30 particles with the logarithmic repulsion −ln r in a periodic 2D cell

30 identical classical particles lie in a periodic cell of area 30, which is a rhombus with cos γ = 1/4. They and their images interact by v(r) = −ln r, in a uniform neutralizing background. Enclose e₀, the least value of the energy per particle e.

Bounds, including those on the frustration, are rounded outwards (lower ones down, upper ones up). Gaps come from the printed bounds.

The edges are 5.566, 5.566, and the wave exp(2πik·x) with indices (n₁ n₂) has k² = q/58.095, where q = 2n₁² + 2n₂² − n₁n₂. Take Ewald's split v = s + w with s = ½E₁(πr²), and let a hat denote the Fourier transform. Then e = b + ½ Σ s(r) + ½ Σ m ŵ(k). The first sum is over a particle's partners and images, averaged over particles, and the second over k ≠ 0, with m = |Σ exp(2πik·x)|²/900. The constant is b = [−ŝ(0) − w(0)]/2 = −0.680486. Both sums are nonnegative, so e₀ ≥ −0.6805.

A Bravais lattice fits if its reciprocal basis has integer indices with determinant ±30. The best found are:
basis | q | first three r (partners) | ½ Σ s | ½ Σ m ŵ | e, at most
(4 −3) (2 6) | 62, 68 | 1.033 (2), 1.082 (2), 1.113 (2) | 0.009139 | 0.011276 | −0.66007
(1 −5) (6 0) | 57, 72 | 0.991 (2), 1.113 (2), 1.136 (2) | 0.00980 | 0.01219 | −0.65849
(3 5) (6 0) | 53, 72 | 0.955 (2), 1.113 (2), 1.195 (2) | 0.01095 | 0.01381 | −0.65572
(5 0) (1 −6) | 50, 80 | 0.928 (2), 1.173 (4), 1.76 (4) | 0.01210 | 0.01544 | −0.65294
None of 304 numerical descents beats the first.

Following Delsarte and Yudin, move a function g(x) = Σ g_k cos(2πk·x)/30 from the first sum to the second. Both stay nonnegative if g lies below s summed over images and g_k ≥ −ŵ(k), and the bound rises by [g₀ − g(0)]/2. Linear programs find g, and Taylor bounds on boxes prove the inequality. Gaps are relative to the 0.0204 between b and the upper bound. Unused waves have g_k = 0, so their ½ Σ m ŵ is dropped, which is listed for the best trial on the same scale. The relaxed (dual) optimum can give an unused wave an impossible m ≤ −0.002, and the first with k² < 5.5 is named.
q up to | waves | lower bound | gap | dropped | violated | seconds
18 | 30 | −0.6793 | 94% | 55% | m(2 −2) = −0.83 | 0.2
38 | 66 | −0.6724 | 60% | 55% | m(3 −3) = −0.15 | 0.2
62 | 102 | −0.6710 | 54% | 30% | m(6 −2) = −0.040 | 0.4
128 | 218 | −0.66054 | 2.3% | under 0.1% | m(8 −1) = −0.35 | 0.6 (second of two passes)
192 | 320 | −0.66031 | 1.2% | under 0.1% | m(9 7) = −0.042 | 1.3
288 | 476 | −0.66030 | 1.1% | under 0.1% | m(11 −3) = −0.041 | 2.1
So −0.66030 ≤ e₀ ≤ −0.66007.

Some waves of the best certificate, with m averaged over those related by symmetry (uncertified; 0 means zero within the solvers' tolerance):
indices | number | q | k | ŵ | ŵ + g_k | m, relaxed | m, trial
(1 0) | 4 | 2 | 0.186 | 4.15 | 4.14 | 0 | 0
(1 1) | 2 | 3 | 0.227 | 2.62 | 2.61 | 0 | 0
(1 −1) | 2 | 5 | 0.293 | 1.41 | 1.40 | 0 | 0
(4 −2) | 4 | 48 | 0.909 | 0.0144 | 0.00388 | 0 | 0
(4 4) | 2 | 48 | 0.909 | 0.0144 | 0.00387 | 0 | 0
(5 2) | 4 | 48 | 0.909 | 0.0144 | 0.00394 | 0 | 0
(5 0) | 4 | 50 | 0.928 | 0.0124 | 0.00292 | 0 | 0
(5 3) | 4 | 53 | 0.955 | 0.00993 | 0.0014 | 0 | 0
(5 −1) | 4 | 57 | 0.991 | 0.00744 | 0.00049 | 0 | 0
(4 −3) | 4 | 62 | 1.033 | 0.00522 | 0 | 0.20 | 0.50
(5 4) | 4 | 62 | 1.033 | 0.00522 | 0 | 0.22 | 0
(5 −2) | 4 | 68 | 1.082 | 0.00344 | 0 | 0.30 | 0
(6 1) | 4 | 68 | 1.082 | 0.00344 | 0 | 0.15 | 0
(6 2) | 4 | 68 | 1.082 | 0.00344 | 0 | 0.26 | 0.50
(6 0) | 4 | 72 | 1.113 | 0.00262 | 0 | 0.16 | 0
(6 3) | 4 | 72 | 1.113 | 0.00262 | 0 | 0.17 | 0.50
(5 5) | 2 | 75 | 1.136 | 0.00214 | 0 | 0.075 | 0
(4 −4) | 2 | 80 | 1.173 | 0.00153 | 0 | 0.021 | 0
(6 −1) | 4 | 80 | 1.173 | 0.00153 | 0.00047 | 0 | 0
(6 4) | 4 | 80 | 1.173 | 0.00153 | 0.00022 | 0 | 0
(10 0) | 4 | 200 | 1.855 | 9.29×10⁻⁷ | 1.1×10⁻⁵ | 0 | 0.50
Over all waves, and from unrounded values, the trial's ½ Σ (ŵ + g_k) m is 7% of the gap, with 5% from (10 0), and its pairs' s − g is the rest.

The infinite triangular crystal has e = −0.660559. This cell provably frustrates it, by between 0.00025 and 0.00049 per particle.